22 free fermions in a floor plan of ten rectangles

· · · · A ·
B C D E F G
H I J · · ·

The lettered columns are 1, 2, 2, 1, 1 and 2 wide, and the rows, from the top, 2, 1 and 3 high. Spinless fermions fill the lowest 22 levels λₙ of the continuum −∇² in their union, which has hard walls. Bound each level and the total energy. Do these levels obey Pólya's conjecture?

Bounds are rounded outwards (lower ones down, upper ones up), and the levels' ratios to Pólya's bound are rounded down. Gaps and percentages come from the printed bounds.

With area 26, the Li–Yau bound on the sum is 2π×22²/26 ≥ 116.9. Cutting the region into rectangles, and freeing each side that isn't entirely wall, lowers every level. A rectangle's levels are π² times the sum of (half-waves/length)² along x and y:

piece | size | hard on | levels/π²
A | 1×2 | left, right, top | 1 + (1/4)² = 17/16; too high: 1 + (3/4)² = 25/16
BCDHIJ | 5×4 | left, bottom, top | (1/10)² + (1/4)² = 29/400; (3/10)² + (1/4)² = 61/400; (1/10)² + (1/2)² = 13/50; (1/2)² + (1/4)² = 5/16; (3/10)² + (1/2)² = 17/50; (1/2)² + (1/2)² = 1/2; (7/10)² + (1/4)² = 221/400; (1/10)² + (3/4)² = 229/400; (3/10)² + (3/4)² = 261/400; (7/10)² + (1/2)² = 37/50; (1/2)² + (3/4)² = 13/16; (9/10)² + (1/4)² = 349/400; (1/10)² + 1 = 101/100; (7/10)² + (3/4)² = 421/400; (9/10)² + (1/2)² = 53/50; (3/10)² + 1 = 109/100; (1/2)² + 1 = 5/4; too high: (11/10)² + (1/4)² = 509/400
E | 1×1 | bottom, top | 0 + 1 = 1; too high: 1 + 1 = 2
F | 1×1 | bottom | 0 + (1/2)² = 1/4; 1 + (1/2)² = 5/4; too high: 0 + (3/2)² = 9/4
G | 2×1 | right, bottom, top | (1/4)² + 1 = 17/16; too high: (3/4)² + 1 = 25/16

Hard partitions raise every level:

piece | size | levels/π²
A | 1×2 | 1 + (1/2)² = 5/4; too high: 1 + 1 = 2
BCDHIJ | 5×4 | (1/5)² + (1/4)² = 41/400; (2/5)² + (1/4)² = 89/400; (1/5)² + (1/2)² = 29/100; (2/5)² + (1/2)² = 41/100; (3/5)² + (1/4)² = 169/400; (1/5)² + (3/4)² = 241/400; (3/5)² + (1/2)² = 61/100; (4/5)² + (1/4)² = 281/400; (2/5)² + (3/4)² = 289/400; (4/5)² + (1/2)² = 89/100; (3/5)² + (3/4)² = 369/400; (1/5)² + 1 = 26/25; 1 + (1/4)² = 17/16; (2/5)² + 1 = 29/25; (4/5)² + (3/4)² = 481/400; 1 + (1/2)² = 5/4; (3/5)² + 1 = 34/25; (6/5)² + (1/4)² = 601/400; 1 + (3/4)² = 25/16; too high: (1/5)² + (5/4)² = 641/400
EFG | 4×1 | (1/4)² + 1 = 17/16; (1/2)² + 1 = 5/4; (3/4)² + 1 = 25/16; too high: 1 + 1 = 2

Crouzeix–Raviart levels μₙ on triangles of diameter at most h give 1/λₙ ≤ 1/μₙ + (0.1893h)² (Liu). This proves λ₂₉ ≥ 17.7, which lets the Lehmann–Goerisch method turn 28 piecewise polynomial Ritz functions into lower bounds. Level by level, there are four lower bounds and two upper ones:

n | ≥ cut | ≥ enclosing 9×6 box | ≥ Liu | ≥ Lehmann | ≤ Ritz | ≤ partitioned
1 | 0.71 | 0.39 | 1.00 | 1.00961 | 1.00962 | 1.02
2 | 1.50 | 0.76 | 2.18 | 2.18715 | 2.18716 | 2.20
3 | 2.46 | 1.21 | 2.84 | 2.85531 | 2.85532 | 2.87
4 | 2.56 | 1.37 | 3.99 | 4.01150 | 4.01151 | 4.05
5 | 3.08 | 1.58 | 4.13 | 4.15195 | 4.15196 | 4.17
6 | 3.35 | 2.19 | 5.86 | 5.90092 | 5.90094 | 5.95
7 | 4.93 | 2.22 | 5.93 | 5.96711 | 5.96712 | 6.03
8 | 5.45 | 2.58 | 6.81 | 6.86895 | 6.86897 | 6.94
9 | 5.65 | 2.95 | 7.03 | 7.08745 | 7.08747 | 7.14
10 | 6.43 | 3.04 | 7.75 | 7.93712 | 7.93723 | 8.79
11 | 7.30 | 3.32 | 8.47 | 8.55738 | 8.55742 | 9.11
12 | 8.01 | 3.56 | 8.93 | 9.01628 | 9.01630 | 10.27
13 | 8.61 | 4.14 | 10.10 | 10.21598 | 10.21602 | 10.49
14 | 9.86 | 4.41 | 10.24 | 10.35128 | 10.35134 | 10.49
15 | 9.96 | 4.50 | 10.91 | 11.05098 | 11.05106 | 11.45
16 | 10.38 | 4.66 | 11.37 | 11.50643 | 11.50649 | 11.87
17 | 10.46 | 4.87 | 11.46 | 11.60306 | 11.60310 | 12.34
18 | 10.48 | 5.48 | 11.91 | 12.05329 | 12.05338 | 12.34
19 | 10.48 | 5.48 | 12.15 | 12.30733 | 12.30743 | 12.34
20 | 10.75 | 5.51 | 12.96 | 13.13349 | 13.13365 | 13.43
21 | 12.33 | 6.24 | 13.50 | 13.69197 | 13.69221 | 14.83
22 | 12.33 | 6.33 | 14.59 | 14.82444 | 14.82512 | 15.43

Below, bracketing sums the cut and partitioned columns, and the finer Liu row and the last row sum theirs. The other rows are separate runs. Rows with a polynomial degree use Lehmann–Goerisch and Ritz, on meshes that are plain or graded towards the re-entrant corners. Liu's totals are compared with the last upper bound.

method | size | total ≥ | total ≤ | gap/upper | time
bracketing | 5 and 3 pieces | 157 | 194 | 19% | –
Liu, h = 0.56 | 580 edges | 159.1 | – | 15% | 0.1 s
Liu, h = 0.14 | 9664 edges | 184.1 | – | 1.2% | 2.2 s
degree 2 | 173 functions | no bound, as Ritz value 28 is 19.10 | 195.2 | – | 20 ms
degree 3 | 412 functions | 181.8 | 186.9 | 2.7% | 70 ms
degree 3, graded | 736 functions | 185.3 | 186.7 | 0.75% | 0.1 s
degree 5, graded | 3036 functions | 186.2889 | 186.2909 | 0.0011% | 0.5 s

Pólya's λₙ ≥ 4πn/26 holds for all 22: in order, the levels are at least 2.08, 2.26, 1.96, 2.07, 1.71, 2.03, 1.76, 1.77, 1.62, 1.64, 1.60, 1.55, 1.62, 1.52, 1.52, 1.48, 1.41, 1.38, 1.34, 1.35, 1.34, 1.39 times as high. Summed, it would give 122.2, or 66% of the last upper bound.